A moment bootstrap for the site-dependent Hubbard model on the edge-centred cubic lattice at n = 5/4

Spin-½ electrons move on an infinite three-dimensional lattice with sites A, B, C and D in each cell. Each cell's bonds, with the far end's cell offset in brackets, are A–B, A–C, A–D, B–A(1,0,0), C–A(0,1,0), D–A(0,0,1). Coordination numbers are 6 for A, and 2 for B, C and D.

  H = −Σ_bonds t T_ij + Σ_sites U d_i,

with T_ij = Σ_σ (c†_iσ c_jσ + h.c.), n_i = n_i↑ + n_i↓ and d_i = n_i↑ n_i↓. Here t = 1; U = 8 on A; U = 0 on B, C and D. There are n = 5/4 electrons per site, or 5 per cell, and e is the ground-state energy per site. Which families of operators raise the lower bound on e most?

Bounds on e are rounded outwards (lower ones down, upper ones up). Gaps and percentages come from the rounded bounds.

For any operators O_a, the matrix ⟨O_a† O_b⟩ is positive semidefinite. The expectation values (moments) of a ground state averaged over the symmetries of H obey this. So the least energy of all symmetric moments that do, and that have the given density, is a lower bound, which a sum of squares certifies. Sites are named by position, so B100 is site B of cell (1,0,0). The equations of motion
  [c↑(A111), H] = −[c↑(B011) + c↑(C101) + c↑(D110) + c↑(B111) + c↑(C111) + c↑(D111)] + 8 n↓(A111) c↑(A111),
  [c↑(B000), H] = −[c↑(A000) + c↑(A100)]
suggest which O to try.

Positive density matrices on single bonds, kept throughout, give e ≥ −2.49182. At that optimum the amplitudes g = ⟨c†_i↑ c_j↑⟩ around site A have Σg² = 6 × 0.4302² ≈ 1.110, above Pauli's limit ⟨n↑⟩(1 − ⟨n↑⟩) = 0.250 × 0.750 ≈ 0.188. Operators are taken from windows: those of radius 0 to 3, counted in bonds, around the site A000 hold 1, 7, 13 and 43 sites. Taking as O every c_i and c†_i in the largest window gives −1.19011. That optimum has Σg² = 6 × 0.19854² ≈ 0.237. The site is empty, spin up, spin down or doubly occupied with probabilities 0.1072, 0.4461, 0.4461 and 0.0006, for which Cauchy–Schwarz allows 0.4461(√0.1072 + √0.0006)² ≈ 0.055, so no state has these moments. Adding b_iσ = (2n_i,−σ − 1)c_iσ gives −1.00178. With windows of radius 0, 1, 2 and 3 this bound is −2.49181, −1.01880, −1.01880 and −1.00178.

Upper bounds come from trial states. Uncorrelated sites, filled at random so as to minimize just the on-site terms, have energy 0. A Hartree–Fock state with no appreciable local spins and about equal densities on equivalent sites gives e ≤ −0.92121. Separate rods holding 5/6 of the bonds, in matrix-product states of bond dimension 50, give e ≤ −0.82541. A gap is the distance from a lower bound to −0.92121, relative to the energy 0.92121 gained over the uncorrelated sites.

Each round now tries every remaining family and keeps the best. One-site operators fill the window of radius 3, and the others that of radius 2, which has 12 bonds. Here a pair i, j is a bond; a triple i, j, k is any three connected sites; l is two bonds from i; ñ_i = n_i − 1; S is the spin. Adjoints and all spin components are included. The 4-site ρ is the density matrix of the sites A000 B000 C000 D000. A ground state also has ⟨[H, O]⟩ = 0, which is tried for number-conserving O of low degree whose equation needs no new moments. Each entry is the rise of the rounded lower bound, in percent of the distance 0.08057 from −1.00178 to the upper bound, and 0 stands for anything under 0.05.
family | new moments at first | round 1 | round 2
{n_i, n_i², S_i, c†_i c_j} | 198 | 0 | 0
{c_i c_i, c_i c_j} | 60 | 0 | 0
ñ_i c_j | 106 | 23.9 | 0.4
S_i c_j | 120 | 24.9 | kept
c†_i c_j c_j | 106 | 0 | 0
ñ_i ñ_j | 10 | 0 | 0
S_i b_j | 120 | 0 | 0
ñ_i b_j | 106 | 0 | 0
c†_i c_j c_k | 573 | 0 | 0
c_i c_j c_k | 96 | 0 | 0
c†_i c_l | 46 | 0 | 0
S_i c_l | 183 | 0.9 | 0.9
4-site ρ | 195 | 0 | 0
⟨[H, O]⟩ = 0 | 0 | 8.1 | 0
Most of what ñ_i c_j offered in round 1 is also supplied by S_i c_j. Most of what ⟨[H, O]⟩ = 0 offered in round 1 is also supplied by S_i c_j.

In the ladder each row adds to those above it. The last columns are some uncertified means at one optimum. Sums and limits use their unrounded values.
added | moments | largest matrix | seconds for this solve alone | lower bound | gap | d_i on A | T_ij | S_i·S_j | Σg² | its Cauchy–Schwarz limit
bonds only | 14 | 4 | <0.1 | −2.49182 | 170% | 0.045 | 1.721 | −0.308 | 1.110 | 0.185
c_i | 40 | 43 | <0.1 | −1.19011 | 29% | 0.001 | 0.794 | −0.473 | 0.237 | 0.055
b_i | 101 | 86 | 0.2 | −1.00178 | 8.7% | 0.015 | 0.687 | −0.107 | 0.177 | 0.166
S_i c_j | 221 | 110 | 0.6 | −0.98175 | 6.6% | 0.042 | 0.711 | −0.066 | 0.189 | 0.196
S_i c_l | 447 | 152 | 2 | −0.98105 | 6.5% | 0.042 | 0.710 | −0.066 | 0.189 | 0.196
A spin with six neighbours has Σ_j S_i·S_j ≥ −2. In the row 'c_i', site A holds a spin with probability 0.892, which allows −1.784, yet the sum is −2.835. The later rows respect this to 0.01 at that site.

From the bound −0.98105 after round 2, leaving out c_i costs 0.53484; b_i costs 0.14112; S_i c_j costs 0.01999; S_i c_l costs 0.00070.

The gap 0.05984 of the best bound splits among the terms of H by the difference of their uncertified means:
term | coefficient per site | mean in the bound | in the best trial state | part of the gap
d_i on A | 2 | 0.0423 | 0.0785 | 0.0724
T_ij | −1.5 | 0.7104 | 0.7188 | −0.0126

Result: −0.98105 ≤ e ≤ −0.92121, a gap of 6.5%.